A wire network of nine cells at flux 1/8 per square

· · 1 2 ·
· 3 4 5 6
7 8 · · ·
· 9 · · ·

Equal digits mark the unit squares of one cell, and thin wires follow the cells' outlines. With f = 1/8 flux quanta per square, bound the lowest eigenvalue λ of (−i d/ds − a)², where a is the vector potential along a wire and junctions are Kirchhoff. In a superconductor, λ sets the Little–Parks shift of Tc.

Bounds are rounded outwards (lower ones down, upper ones up). Percentages come from the printed bounds.

From the picture's lower left corner, the junctions are at A(3, 4), B(2, 3), C(3, 3), D(4, 3), E(1, 2), F(2, 2), G(3, 2), H(4, 2), I(1, 1), J(2, 1). A ring of length P whose flux is δ from an integer costs at least (2πδ/P)². Share out each wire's kinetic energy among rings:

cells enclosed | wires | P | flux | level | share | share×level ≥
3 | BE BF EF | 4 | 1/8 | π²/256 | 1/2 | 0.0192
6 | DH DH′ | 4 | 1/8 | π²/256 | 1/2 | 0.0192
7 | EI EI′ | 4 | 1/8 | π²/256 | 1/2 | 0.0192
9 | IJ IJ′ | 4 | 1/8 | π²/256 | 1/2 | 0.0192
1, 2 | AB AD BC CD | 6 | 1/4 | π²/144 | 1/2 | 0.0342
1, 4, 5 | AB AC BF CD DH FG GH | 8 | 3/8 | 9π²/1024 | 1/2 | 0.0433
2, 5, 6 | AC AD CG DH′ GH | 8 | 3/8 | 9π²/1024 | 1/2 | 0.0433
3, 4, 8 | BC BE CG EI FG FJ IJ | 8 | 3/8 | 9π²/1024 | 1/2 | 0.0433
7, 8, 9 | EF EI′ FJ IJ′ | 8 | 3/8 | 9π²/1024 | 1/2 | 0.0433

No wire's shares may exceed 1 in all, and each wire collects share×level from every ring through it. The phase θ is for later.

wire | cells beside it | ℓ | θ = 2πf∫x dy | share used | cost per probability
AB | 1 | 2 | −π/2 | 1 | 0.0342 + 0.0433 = 0.0775
AC | 1, 2 | 1 | −3π/4 | 1 | 0.0433 + 0.0433 = 0.0866
AD | 2 | 2 | −π | 1 | 0.0342 + 0.0433 = 0.0775
BC | 1, 4 | 1 | 0 | 1 | 0.0342 + 0.0433 = 0.0775
BE | 3 | 2 | −π/4 | 1 | 0.0192 + 0.0433 = 0.0625
BF | 3, 4 | 1 | −π/2 | 1 | 0.0192 + 0.0433 = 0.0625
CD | 2, 5 | 1 | 0 | 1 | 0.0342 + 0.0433 = 0.0775
CG | 4, 5 | 1 | −3π/4 | 1 | 0.0433 + 0.0433 = 0.0866
DH | 5, 6 | 1 | −π | 1 | 0.0192 + 0.0433 = 0.0625
DH′ | 6 | 3 | −5π/4 | 1 | 0.0192 + 0.0433 = 0.0625
EF | 3, 8 | 1 | 0 | 1 | 0.0192 + 0.0433 = 0.0625
EI | 7, 8 | 1 | −π/4 | 1 | 0.0192 + 0.0433 = 0.0625
EI′ | 7 | 3 | 0 | 1 | 0.0192 + 0.0433 = 0.0625
FG | 4 | 1 | 0 | 1 | 0.0433 + 0.0433 = 0.0866
FJ | 8 | 1 | −π/2 | 1 | 0.0433 + 0.0433 = 0.0866
GH | 5 | 1 | 0 | 1 | 0.0433 + 0.0433 = 0.0866
IJ | 8, 9 | 1 | 0 | 1 | 0.0192 + 0.0433 = 0.0625
IJ′ | 9 | 3 | π/4 | 1 | 0.0192 + 0.0433 = 0.0625

The cheapest wire bounds the whole, so λ ≥ 0.0625, set by BE, BF, DH, DH′, EF, EI, EI′, IJ and IJ′. From above, London's trial state has constant modulus. If its phase winds (0, 0, 0, 0, 0, 0, 0, 0, 0) times around the cells, its loop currents 2πj obey Kirchhoff's equations, with lengths as resistances and winding − flux as the source:

4j₁ − j₂ − j₄ = −1/8
−j₁ + 4j₂ − j₅ = −1/8
4j₃ − j₄ − j₈ = −1/8
−j₁ − j₃ + 4j₄ − j₅ = −1/8
−j₂ − j₄ + 4j₅ − j₆ = −1/8
−j₅ + 4j₆ = −1/8
4j₇ − j₈ = −1/8
−j₃ − j₇ + 4j₈ − j₉ = −1/8
−j₈ + 4j₉ = −1/8

Thus j ≈ (−0.07065, −0.06984, −0.07171, −0.08776, −0.08369, −0.05217, −0.04976, −0.07406, −0.04976), and Σj×(right side) ≈ 0.07618. Times 4π², over the total length 27, this gives λ ≤ 0.1114. The windings (0, 0, 0, 1, 0, 0, 0, 0, 0) give the next-lowest value, 0.3208.

Solving on each wire gives an exact count. The levels below k² number Σ⌊kℓ/π⌋ plus the negative pivots of the Hermitian matrix with diagonal Σ cot kℓ and off-diagonals −Σexp(iθ)/sin kℓ.

Here every kℓ is below π, so only the pivots count.

k | pivots, A to J | count
0.329 | 5.52, 7.96, 8.17, 5.45, 7.37, 8.24, 5.63, 1.28, 4.05, 0.0034 | 0
0.3291 | 5.51, 7.96, 8.16, 5.45, 7.37, 8.23, 5.63, 1.28, 4.05, −0.00097 | 1

The count gives 0.108241 ≤ λ ≤ 0.108307. The rings reach 58% of that upper bound, and London's exceeds it by 2.9%.

The three methods at this and other fields:

flux f | rings' bound, best shares | λ | London's bound | windings
1/16 | 0.0167 | 0.0276 to 0.0277 | 0.0279 | (0, 0, 0, 0, 0, 0, 0, 0, 0)
1/8 | 0.0651 | 0.108241 to 0.108307 | 0.112 | (0, 0, 0, 0, 0, 0, 0, 0, 0)
3/16 | 0.112 | 0.217 to 0.218 | 0.251 | (0, 0, 0, 0, 0, 0, 0, 0, 0)
1/4 | 0.166 | 0.308 to 0.309 | 0.399 | (0, 0, 0, 1, 0, 0, 0, 0, 0)
3/8 | 0.182 | 0.418 to 0.419 | 0.526 | (1, 0, 0, 0, 1, 0, 0, 1, 0)
1/2 | 0.323 | 0.497 to 0.498 | 0.570 | (0, 1, 0, 1, 0, 1, 0, 1, 0)